Two-dimensional LiH³⁺ at a bond length of 0.8, odd in x: a lower bound from the local energy, built term by term

An electron moves in the xz plane around two fixed nuclei on the z axis: A, of charge 3, at z = −0.4, and B, of charge 1, at z = 0.4. Its distances are a from A and b from B. E is the lowest level that is odd in x. In atomic units, without the constant Coulomb energy between A and B,
  H = −∇²/2 + V, with V = −3/a − 1/b.
A large variational calculation gives E ≈ −3.00285 (computed), and the continuum for this symmetry starts at 0. The task is to prove a lower bound without a basis set.

Use the elliptic coordinates λ = 5(a + b)/4 and μ = 5(a − b)/4, and let p = λ² − μ², so that λ ≥ 1, −1 ≤ μ ≤ 1 and V = 5μ/p − 10λ/p. The lowest state is unique and has no nodes beyond those that its symmetry forces, so it is χ times a function of λ and μ, where χ = x. As ∇²χ = 0, ∇²(χf) = χΔf, where Δf = ∇²f + 2∇χ·∇f/χ. Then
  |∇λ|² = 25(λ² − 1)/(4p), |∇μ|² = 25(1 − μ²)/(4p), ∇λ·∇μ = 0, Δλ = 75λ/(4p), Δμ = −75μ/(4p).

The local energy of φ = χ exp(−S) is
  W = Hφ/φ = V + ΔS/2 − |∇S|²/2.
For any state ψ of this form, integration by parts gives ⟨ψ|H − W|ψ⟩ = ∫|∇ψ − ψ∇φ/φ|²/2 ≥ 0, so E ≥ inf W (Barta's inequality). Here S must be finite inside the region. It may have cusps, but no kink across a line, which would add a delta function to W. W is concave in the coefficients of S, so optimizing them is a convex problem with one constraint for each configuration, and only a few constraints are active. Adding a multiple of f to S changes W at the rate Δf/2 − ∇S·∇f. It can raise the best bound by at most its coefficient times the sum of these rates, weighted by the active constraints' Lagrange multipliers. Limits are for ε → 0⁺. Where W diverges, the constraint is that its leading coefficient is not negative, and the rates are those of that coefficient. The rates use the printed coefficients. Multipliers and optimized values are only computed. The multipliers add up to 1, apart from those where W diverges, and negligible ones are left out. “Proved” means that W ≥ the bound, with its denominators cleared, was verified rigorously for all configurations by Bernstein subdivision. Proved bounds are rounded down, and the gaps and their percentages come from the bounds and E as printed.

Start with S = αλ + βμ, for which
  W = −25α²(λ² − 1)/(8p) − 25β²(1 − μ²)/(8p) + 5(15α − 16)λ/(8p) + 5(8 − 15β)μ/(8p).
With β = 0.533 and α = 1.07, E ≥ −3.58 is proved, which leaves a gap of 0.58 to the computed E.
At the optimum, the active constraints are:
  (1) λ = 3, μ = 1 (on the axis, 0.80 from B): W = −25α²/8 + 225α/64 − 75β/64 − 25/8, multiplier 1
  (2) λ = 1, μ = ε − 1 (at A): εW → 75α/16 + 75β/16 − 15/2, multiplier 0.46
  (3) λ = 1 + ε, μ = 1 (at B): εW → 75α/16 − 75β/16 − 5/2, multiplier 0.21
Constraint (1) lies on μ = 1, where
  W = −25α²/8 + 5(8 − 15β)/(8(λ² − 1)) + 5(15α − 16)λ/(8(λ² − 1)).

Each new term comes from a scan of simple ones, with constants sized from the variational wave function. Every candidate in turn is added, with all the coefficients roughly optimized, and one is picked by how much of the gap it closes, with a penalty for a long Δf. The other candidates shown are sampled afterwards, favouring those that gain, but leaving out any that beat it or nearly tie. Pairs of the candidates shown are tried too, though some may be skipped. A pair is kept only if it looks clearly better than those tried that include the term picked and have no tiny coefficient. The search also tries dropping a term that it added earlier, or changing any constant in it. These tries are reported only when they are adopted.

Round 1. About 50 candidates are tried for a term γf, including these:
  f = 1/(3 + μ), Δf = (75μ/(3 + μ)² + 50(1 − μ²)/(3 + μ)³)/(4p).
  f = ln(4 − μ), Δf = (75μ/(4 − μ) − 25(1 − μ²)/(4 − μ)²)/(4p).
  f = 1/(4 − μ), Δf = (50(1 − μ²)/(4 − μ)³ − 75μ/(4 − μ)²)/(4p).
  f = 1/λ², Δf = −75/(2λ⁴p).
  f = ln(λ), Δf = 25(1/λ² + 2)/(4p).
  f = μ⁵, Δf = 125(4μ³ − 7μ⁵)/(4p).
With all the coefficients optimized again:
  f | rates at (1), (2), (3) | weighted sum | best γ | bound
  1/(3 + μ) | 0.073, −1.2, 0.29 | −0.42 | −2.2 | −3.149
  ln(4 − μ) | 0.39, −0.94, 1.6 | 0.29 | 2.6 | −3.045
  1/(4 − μ) | −0.13, 0.19, −0.52 | −0.15 | −5.9 | −3.054
  1/λ² | 0.47, −9.4, −9.4 | −5.8 | no gain (meaning under about 1% of what is left to gain)
  ln(λ) | −1.4, 4.7, 4.7 | 1.7 | no gain
  μ⁵ | −5.86, 23.4, −23.4 | −0.01 | no gain
Keep ln(4 − μ), so that S = αλ + βμ + γ ln(4 − μ).
With γ = 2.6, β = 1.218 and α = 0.94, E ≥ −3.046 is proved, which leaves a gap of 0.043.
At the optimum, the active constraints are:
  (1) λ = 2.08, μ = −0.62 (0.58 from A): multiplier 0.64
  (2) λ = 2.1, μ = 0.4 (0.68 from B): multiplier 0.36

Round 2. About 50 candidates are tried for a term δf, including these:
  f = ln(5 + λ + μ), Δf = (75(λ − μ)/(5 + λ + μ) + 25(μ² − λ²)/(5 + λ + μ)²)/(4p).
  f = ln(10 + λ), Δf = (75λ/(10 + λ) − 25(λ² − 1)/(10 + λ)²)/(4p).
  f = ln(2 + λ + μ), Δf = (75(λ − μ)/(2 + λ + μ) + 25(μ² − λ²)/(2 + λ + μ)²)/(4p).
  f = ln(1 + λ), Δf = (75λ/(1 + λ) − 25(λ² − 1)/(1 + λ)²)/(4p).
With all the coefficients optimized again:
  f | rates at (1), (2) | weighted sum | best δ | bound
  ln(5 + λ + μ) | 0.053, −0.27 | −0.063 | −0.31 | −3.032
  ln(10 + λ) | −0.019, −0.024 | −0.021 | −0.58 | −3.036
  ln(2 + λ + μ) | −0.023, −0.50 | −0.19 | −0.080 | −3.034
  ln(1 + λ) | −0.28, −0.29 | −0.28 | −0.14 | −3.007
Keep ln(1 + λ), so that S = αλ + βμ + γ ln(4 − μ) + δ ln(1 + λ).
With δ = −0.142, γ = 2.54, β = 1.2028 and α = 0.9809, E ≥ −3.0071 is proved, which leaves a gap of 0.0043.
At the optimum, the active constraints are:
  (1) λ = 1.89, μ = −0.62 (0.51 from A): multiplier 0.57
  (2) λ = 1.9, μ = 0.4 (0.60 from B): multiplier 0.31
  (3) λ = 1/ε + 1, μ = 0 (far away, in the midplane): W → −25α²/8, multiplier 0.12
Constraint (3) lies on λ = 1/ε + 1, where
  W → −25α²/8.

Round 3. About 45 candidates are tried for a term ηf, including these:
  f = λμ², Δf = 25λ(2 − 5μ²)/(4p).
  f = ln(1.5 − μ), Δf = (75μ/(1.5 − μ) − 25(1 − μ²)/(1.5 − μ)²)/(4p).
  f = ln(1 + μ²), Δf = (50(1 − 4μ²)/(1 + μ²) + 100(μ⁴ − μ²)/(1 + μ²)²)/(4p).
  f = λ/(1 + λ), Δf = 25(2 + λ)/(4(1 + λ)²(λ² − μ²)).
With all the coefficients optimized again:
  f | rates at (1), (2), (3) | weighted sum | best η | bound
  λμ² | 0.19, 0.21, 0 | 0.17 | no gain
  ln(1.5 − μ) | −0.623, 1.05, 0 | −0.030 | −0.017 | −3.0067
  ln(1 + μ²) | −0.54, −0.32, 0 | −0.41 | −0.0029 | −3.0061
  λ/(1 + λ) | −0.11, −0.10, 0 | −0.094 | −0.029 | −3.0044
Keep λ/(1 + λ), so that S = αλ + βμ + γ ln(4 − μ) + δ ln(1 + λ) + ηλ/(1 + λ).
With η = −0.0293, δ = −0.1321, γ = 2.54, β = 1.20276 and α = 0.9805, E ≥ −3.00438 is proved, which leaves a gap of 0.0015.
At the optimum, the active constraints are:
  (1) λ = 2.24, μ = −0.62 (0.65 from A): multiplier 0.808
  (2) λ = 2.2, μ = 0.4 (0.72 from B): multiplier 0.08
  (3) λ = 1, μ = 0.4 (between A and B, 0.24 from B): multiplier 0.06
  (4) λ = 1/ε + 1, μ = 0 (far away, in the midplane): W → −25α²/8, multiplier 0.05
  (5) λ = 1, μ = −0.6 (between A and B, 0.16 from A): multiplier 0.002
Constraint (3) lies on λ = 1, where
  W = 5(60α + 30δ + 15η − 64)/(32(1 − μ²)) + 5(8 − 15β)μ/(8(1 − μ²)) + 75γμ/(8(1 − μ²)(4 − μ)) − 25γ/(8(4 − μ)²) − 25(β − γ/(4 − μ))²/8.

Round 4. About 40 candidates are tried for a term ζf, including these:
  f = μ⁶, Δf = 75(5μ⁴ − 8μ⁶)/(2p).
  f = ln(3 − μ²), Δf = (50(4μ² − 1)/(3 − μ²) + 100(μ⁴ − μ²)/(3 − μ²)²)/(4p).
  f = μ⁴, Δf = 75(μ² − 2μ⁴)/p.
  f = 1/(1.5 − μ), Δf = (50(1 − μ²)/(1.5 − μ)³ − 75μ/(1.5 − μ)²)/(4p).
  f = ln(1 + μ²).
  f = μ², Δf = 25(1 − 4μ²)/(2p).
With all the coefficients optimized again:
  f | rates at (1), (2), (3), (4), (5) | weighted sum | best ζ | bound
  μ⁶ | 1.4, 0.35, 1.9, 0, 9.9 | 1.3 | 0.00028 | −3.00403
  ln(3 − μ²) | −0.073, −0.057, −0.32, 0, −0.87 | −0.084 | −0.0046 | −3.00400
  μ⁴ | 1.2, 0.73, 4.1, 0, 9.4 | 1.3 | 0.00052 | −3.00375
  1/(1.5 − μ) | 0.25, −0.28, −1.6, 0, 1.7 | 0.087 | 0.0053 | −3.00396
  ln(1 + μ²) | −0.37, −0.24, −1.3, 0, −2.0 | −0.40 | −0.0029 | −3.00345
  μ² | −0.053, 0.035, 0.19, 0, 0.58 | −0.027 | no gain
Keep ln(1 + μ²), so that S = αλ + βμ + γ ln(4 − μ) + δ ln(1 + λ) + ηλ/(1 + λ) + ζ ln(1 + μ²).
With ζ = −0.003, η = −0.0294, δ = −0.13236, γ = 2.446, β = 1.17959 and α = 0.980362, E ≥ −3.00349 is proved, which leaves a gap of 0.00064.

In all, S = 0.980362λ + 1.17959μ + 2.446 ln(4 − μ) − 0.13236 ln(1 + λ) − 0.0294λ/(1 + λ) − 0.003 ln(1 + μ²)
gives E ≥ −3.00349. The gap is 0.11% of the first one, and 0.021% of the binding energy. Optimized, all the terms give −3.00345, and leaving out one that was added earlier would give:
  without ln(4 − μ): −3.078
  without ln(1 + λ): −3.0110
  without λ/(1 + λ): −3.0061